Free energy of the Ising ferromagnet on the honeycomb lattice with third neighbours

The infinite honeycomb lattice with third neighbours has sites A and B in each cell (x,y). The bonds are A–B, A–B(−1,0), A–B(0,−1), A–B(−1,−1), A–B(−1,1), A–B(1,−1) and their translates, where a bare letter means cell 0. Each site has a spin + or −, and δᵢⱼ is 1 for equal spins and 0 otherwise. The Boltzmann weight has a factor (5/4)^δᵢⱼ for each bond. Up to a shift of the energy's zero, that is H = −ΣJσᵢσⱼ with βJ = 0.112. Z sums these weights on a box of N sites with free boundaries. Bound p = lim (ln Z)/N, which is −βf per site.

Bounds are rounded outwards (lower ones down, upper ones up). Gaps and percentages come from the printed numbers, unless stated otherwise.

The best product state found is uniform. By Gibbs–Bogoliubov, p is at least any state's entropy plus its mean log weight, here ln 2 + (3/2) ln(5/4), so p ≥ 1.0278.

Order the sites by y, then x, then letter, and write the weight as a product of one factor W per site, which depends on that site and on a few earlier ones, its shield. Summing over the last site turns its W into a number R(shield), and so on backwards, so each site multiplies Z by between min R and max R. Moving a positive factor from some sites in one W to their translates in another leaves p unchanged, and can make R more even. Each site is numbered 0, and its shield 1, 2, … is the first k of its list, but always includes those before the semicolon, with which it interacts.
A: B(−1,0), B(1,−1), B(0,−1), B(−1,−1); A(1,−1), B(−2,0), B(2,−1), A(2,−1), A(−1,0), A(3,−1), A(−2,0), B(3,−1)
B: A, A(1,−1); B(−1,0), B(2,−1), B(1,−1), B(0,−1), B(−2,0), A(2,−1), A(3,−1), A(−1,0), B(3,−1), B(4,−1)
Shield states are listed up to reversing all spins.

With nothing moved, only the sites that interact with site 0 matter.
A: W = (5/4)^(δ₀₁ + δ₀₂ + δ₀₃ + δ₀₄), so R(++++) = 625/256 + 1 = 881/256, R(++−−) = R(+−+−) = R(+−−+) = 2×25/16 = 25/8, and otherwise R = 205/64.
B: W = (5/4)^(δ₀₁ + δ₀₂), so R(++) = 25/16 + 1 = 41/16, R(+−) = 2×5/4 = 5/2.
Hence 25/8 × 5/2 ≤ e^(2p) ≤ 881/256 × 41/16, and 1.027 ≤ p ≤ 1.089.

At k = 3, move factors from 2,3 of A to 0,3 of B and 3,4 of A to 0,3 of B.
A: W = (5/4)^(δ₀₁ + δ₀₂ + δ₀₃ + δ₀₄) · (27/28)^(δ₂₃ + δ₃₄), so R(++++) = 2.270 + 0.930 = 3.200, R(+++−) = R(+−++) = 1.8834 + 1.2054 ≈ 3.089, R(++−+) = 1.953 + 1.250 = 3.203, R(++−−) = R(+−−+) = 2×1.5067 ≈ 3.013, R(+−+−) = 2×1.5625 = 3.125, R(+−−−) = 1.162 + 1.816 = 2.978.
B: W = (5/4)^(δ₀₁ + δ₀₂) · (28/27)^(2δ₀₃), so R(+++) = 1.680 + 1 = 2.680, R(++−) = 1.563 + 1.075 = 2.638, R(+−+) = R(+−−) = 1.344 + 1.250 = 2.594.
Hence, rounding outwards, 2.978 × 2.594 ≤ e^(2p) ≤ 3.204 × 2.681, and 1.022 ≤ p ≤ 1.076.

At k = 5, move factors from 1,3 of A to 0,5 of B; 2,3 of A to 0,3 of B; 3,4 of A to 0,3 of B and 1,2 of B to 0,5 of A.
A: W = (5/4)^(δ₀₁ + δ₀₂ + δ₀₃ + δ₀₄) · (38/39)^(δ₁₃ + δ₂₃ + δ₃₄) · (54/53)^δ₀₅, so R(+++++) = 3.226, R(++++−) = 3.201, R(+++−+) = R(+−+++) = R(+−−−−) = 3.076, R(+++−−) = R(+−++−) = R(+−−−+) = 1.854 + 1.209 = 3.063, R(++−++) = 1.990 + 1.250 = 3.240, R(++−+−) = 3.227, and otherwise R = 3.074.
B: W = (5/4)^(δ₀₁ + δ₀₂) · (39/38)^(2δ₀₃ + δ₀₅) · (53/54)^δ₁₂, so R(+++++) = R(+++−+) = 1.658 + 0.981 = 2.639, R(++++−) = R(+++−−) = 1.6153 + 1.0073 ≈ 2.623, R(++−++) = R(++−−+) = 1.574 + 1.034 = 2.608, R(++−+−) = R(++−−−) = 1.534 + 1.061 = 2.595, R(+−++−) = R(+−+−−) = R(+−−++) = R(+−−−+) = 1.317 + 1.283 = 2.600, and otherwise R = 2.601.
Hence, rounding outwards, 3.063 × 2.594 ≤ e^(2p) ≤ 3.240 × 2.640, and 1.036 ≤ p ≤ 1.074.

Next, arbitrary moved factors are optimized for each side separately, the lower one by a local search. The upper bound is then the Markov entropy decomposition, which replaces the entropy per site by that of a site given its shield. Gaps are relative to Δ = p − 1.0279, the gain over uniformly random states, which is 0.0194 at the midpoint of the best bounds.
k | shield states | p ≥ | p ≤ | gap/Δ | time
2 | 10 | 1.027 | 1.089 | 320% | 0.04 s
3 | 12 | 1.028 | 1.073 | 232% | 0.04 s
4 | 16 | 1.028 | 1.068 | 206% | 0.05 s
5 | 32 | 1.038 | 1.058 | 103% | 0.08 s
6 | 64 | 1.039 | 1.056 | 88% | 0.07 s
8 | 256 | 1.0458 | 1.0489 | 16% | 0.1 s
10 | 1,024 | 1.0466 | 1.0479 | 6.7% | 0.6 s
12 | 4,096 | 1.04709 | 1.04745 | 1.9% | 16 s

Adding A(1,−1) for A and B(1,−1) for B at k = 5 divides the gap by 2.0, while adding B(2,−1) for B at k = 4 removes 11% of it. The table's lower bounds first beat the product state's at k = 3. The Bethe approximation, 1.04650, lies 3.0% of Δ below the best lower bound. At k = 8, the upper bound is 1.089 with nothing moved, no better with one-site factors, 1.0491 with pairs, no better with triples and 1.0489 with four-site factors, as with all factors. Leaving one site that doesn't interact with site 0 out of a k = 8 shield raises the unrounded upper bound by these shares of Δ: for A, A(1,−1) 23%, B(−2,0) 3.0%, B(2,−1) 0.25%, A(2,−1) 0.0064%; for B, B(−1,0) 30%, B(2,−1) 28%, B(1,−1) 25%, B(0,−1) 30%, B(−2,0) 23%, A(2,−1) 7.9%.

The local distribution that attains the k = 12 upper bound has, uncertified, ⟨δᵢⱼ⟩ = 0.562, against 0.500 in the product state. With the weight (5/4)^(δᵢⱼ) changed to w^(δᵢⱼ), w = 125/102 gives p ≤ 1.01428 and w = 51/40 gives p ≤ 1.08103. As p is convex in ln w, with slope 3⟨δᵢⱼ⟩, chords to p ≥ 1.04709 prove 0.552 ≤ ⟨δᵢⱼ⟩ ≤ 0.572, averaged over bonds. For the entropy s = p − 3⟨δᵢⱼ⟩ ln(5/4) that means 0.664 ≤ s ≤ 0.678, out of ln 2 = 0.693.